Ising model on the tetragonal hyperhoneycomb net: how to share the energy among clusters

The infinite tetragonal hyperhoneycomb net has sites (0,1,−1), (0,0,0), (0,0,2), (1,0,3), repeated with periods (2,0,0), (0,2,0) and (1,1,6), with metric R² = 3x² + 3y² + z². Each site has a spin σ = ±1, and H = Σ J σᵢσⱼ − Σ h σᵢ, counting each pair once, with couplings labelled by symmetry class.

class | R² | example | pairs per site
1 | 4 | (0,1,−1) to (0,0,0), Δz = ±1 | 1
1′ | 4 | (0,0,0) to (0,0,2), Δz = ±2 | 1/2

Bound the ground-state energy per site, E₀, for (J₁, J₁′, h) = (10, −2, 3), (3, 3, 4) and (−12, 3, 2).

With spatial averages M = ⟨σ⟩ and C = ⟨σᵢσⱼ⟩, the energy per site is E = J₁C₁ + (1/2)J₁′C₁′ − hM. If a cluster's energy ε averages to E over its symmetry images, then E₀ ≥ min ε. Equal shares divide each coefficient by the number of such terms in the cluster. Optimized shares, from a linear program, move weight between terms that are congruent under the lattice's symmetries. Consistent marginals also allow differences of congruent products that are not in H, which average to zero too. Every bound is checked exactly on all states. The clusters need not be nested, and a site's letter also stands for its value.

sites | cluster | terms in M, C₁, C₁′ | states up to symmetry
4 | a (0,1,−3), b (0,1,−1), c (0,0,0), d (0,0,2) | 4, 1, 2 | 10
5 | a (0,−1,−1), b (0,1,−1), c (0,0,0), d (0,0,2), e (1,0,3) | 5, 3, 1 | 24
10 | a (1,1,−4), b (0,1,−3), c (2,1,−3), d (0,1,−1), e (2,1,−1), f (0,0,0), g (2,0,0), k (0,0,2), l (2,0,2), m (1,0,3) | 10, 6, 4 | 288
12 | a (0,1,−1), b (2,1,−1), c (0,0,0), d (2,0,0), e (0,2,0), f (2,2,0), g (0,0,2), k (2,0,2), l (0,2,2), m (2,2,2), o (1,0,3), p (1,2,3) | 12, 8, 4 | 570

The 4-site cluster can be checked by hand. The table below lists its states up to symmetry, with their sums of the terms in M, C₁, C₁′, and their energies.
For (10, −2, 3), equal shares for (M, C₁, C₁′) are (−3/4, 10, −1/2), which gives ε₁ ≥ −23/2. Adding (1/4)(a + d) − (1/4)(b + c), which averages to 0, gives ε₁′ ≥ −11.
For (3, 3, 4), equal shares are (−1, 3, 3/4), which gives ε₂ ≥ −5. Adding (1/4)(a + d) − (1/4)(b + c), which averages to 0, gives ε₂′ ≥ −9/2.
For (−12, 3, 2), equal shares are (−1/2, −12, 3/4), which gives ε₃ ≥ −27/2.

abcd | sums of its terms | 4ε₁ | ε₁′ | 4ε₂ | 2ε₂′ | 4ε₃
++++ | 4, 1, 2 | 24 | 6 | 2 | 1 | −50
+++− | 2, 1, 0 | 34 | 8 | 4 | 1 | −52
++−+ | 2, −1, 0 | −46 | −11 | −20 | −9 | 44
++−− | 0, −1, 2 | −44 | −11 | −6 | −3 | 54
+−+− | 0, −1, −2 | −36 | −9 | −18 | −9 | 42
+−−+ | 0, 1, −2 | 44 | 12 | 6 | 5 | −54
+−−− | −2, 1, 0 | 46 | 12 | 20 | 11 | −44
−++− | 0, 1, −2 | 44 | 10 | 6 | 1 | −54
−+−− | −2, −1, 0 | −34 | −9 | −4 | −3 | 52
−−−− | −4, 1, 2 | 48 | 12 | 34 | 17 | −34

For (10, −2, 3), take σ = −1 only where z ≡ 0 mod 2 (4-site cell). Its moments (M, C₁, C₁′) are (0, −1, 1), so E₀ ≤ −11. The table gives a lowest state of each cluster under equal shares, and its lower bounds. Gaps, in brackets, are relative to the ordering energy (a uniformly random configuration’s energy minus this one’s), 11. Consistent marginals gain nothing over optimized shares on these clusters. An entry “same” repeats the bound to its left.

sites | lowest state | equal | optimized
4 | ++−+ | −23/2 (4.5%) | −11
5 | ++−−+ | −58/5 (5.5%) | −11
10 | +−−−−++++− | −11 | same
12 | −−++++++++−− | −12 (9.1%) | −11

So E₀ = −11. On 4 sites equal shares pick ++−+, which, averaged over the cluster's symmetries, gives ⟨b⟩ = 0 but ⟨a⟩ = 1, although these are congruent.

For (3, 3, 4), take σ = −1 only where z ≡ 2 mod 3 (4-site cell). Its moments are (0, −1, −1), so E₀ ≤ −9/2. Gaps, in brackets, are relative to the ordering energy, 9/2. Consistent marginals gain nothing over optimized shares on these clusters.

sites | lowest state | equal | optimized
4 | ++−+ | −5 (11%) | −9/2
5 | ++−+− | −53/10 (18%) | −9/2
10 | +−−++−−++− | −9/2 | same
12 | ++−−−−++++−− | −9/2 | same

So E₀ = −9/2.

For (−12, 3, 2), take σ = −1 only where 2x + z ≡ 0, 3 mod 4 (4-site cell). Its moments are (0, 1, −1), so E₀ ≤ −27/2. Gaps, in brackets, are relative to the ordering energy, 27/2. Consistent marginals gain nothing over optimized shares on these clusters.

sites | lowest state | equal | optimized
4 | +−−+ | −27/2 | same
5 | +++−− | −139/10 (3.0%) | −27/2
10 | +++−−−−+++ | −139/10 (3.0%) | −27/2
12 | ++++++−−−−−− | −27/2 | same

So E₀ = −27/2. On 5 sites equal shares pick +++−−, which gives ⟨c⟩ = 1 but ⟨e⟩ = −1.

The linear programs for the two largest clusters took 0.1 s on 10 sites and 0.2 s on 12 sites.